Particular solutions in a convex quadrilateral

The vertices are A(0, 0), B(4, 2), C(9, 6) and D(3, 5), anticlockwise. Enclose the lowest eigenvalues of the continuum −∇² with hard walls.

Bounds are rounded outwards (lower ones down, upper ones up), and the relative error ε is rounded up.

In polar coordinates about a corner, with θ = 0 on the next side and continuous across the polygon, write [ν] = J_ν(1.37r) sin νθ. If ν is a multiple of 180°/angle, this vanishes on both adjacent sides. The sum u of the terms below solves −∇²u = 1.37²u exactly, and is fitted to be small on the walls. Every fit starts from an accurate finite-element estimate of the level.

corner | angle | terms | r, θ at (4, 3.5) | value there
A | 32.47° | −0.05[5.543] | 5.315, 14.6° | −0.01765
B | 167.91° | 0.4[1.072] + 0.2[2.144] + 0.1[3.216] − 0.1[4.288] + 0.13[5.360] + 0.31[6.432] − 0.4[7.504] | 1.500, 51.3° | 0.25134
C | 29.20° | −0.01[6.165] | 5.590, 17.1° | −0.00339
D | 130.43° | 1.51[1.380] + 0.1[2.760] + 0.5[4.140] − 0.03[5.520] − 0.02[6.900] | 1.803, 64.7° | 0.77524

side | u at its midpoint, corner by corner | proved bound on its size along the side
AB | 0.001 − 0.010 = −0.009 | 0.029
BC | 0.005 − 0.029 = −0.024 | 0.029
CD | 0.0127 − 0.0200 = −0.0073 | 0.015
DA | −0.0093 + 0.0022 = −0.0071 | 0.015

On the disc of radius 1.15 about (4, 3.5), the angular mean of u is 1.006 J₀(1.37r), whose square integrates to 1.006²π×1.15²(J₀² + J₁²), with J₀ = 0.469 and J₁ = 0.567 at the rim. So ‖u‖ ≥ 1.50. Then ε = (wall maximum)√area/‖u‖ ≤ 0.029√16.5/1.50 ≤ 0.079, and Moler–Payne puts a level between 1.37²/(1 ± ε), in [1.73, 2.04]. It is λ₁, since finite elements prove λ₂ ≥ 3.12. Longer sums, with the wavenumber refitted, give:

terms | relative error ε | lower | upper | time
16 | 0.063 | 1.75 | 2.00 | 0.1 s
24 | 0.0090 | 1.860 | 1.895 | 0.2 s
32 | 0.00033 | 1.8774 | 1.8787 | 0.2 s
40 | 0.00011 | 1.87786 | 1.87828 | 0.3 s
48 | 6.5×10⁻⁵ | 1.87795 | 1.87820 | 0.4 s

With one corner left out and all 32 terms placed at the others, ε is 0.020 without D (ν = 1.380), 0.019 without B (ν = 1.072), 0.018 without A (ν = 5.543) and 0.00026 without C (ν = 6.165).

Higher levels are enclosed in the same way, and numbered by finite-element bounds on their neighbours.

level | the one before ≤ | the next ≥ | ε, 48 terms | enclosure
2 | 1.88 | 4.37 | 0.00011 | 3.15876 to 3.15947
3 | 3.16 | 5.82 | 6.4×10⁻⁵ | 4.43203 to 4.43261
4 | 4.44 | 6.09 | 0.0063 | 5.891 to 5.966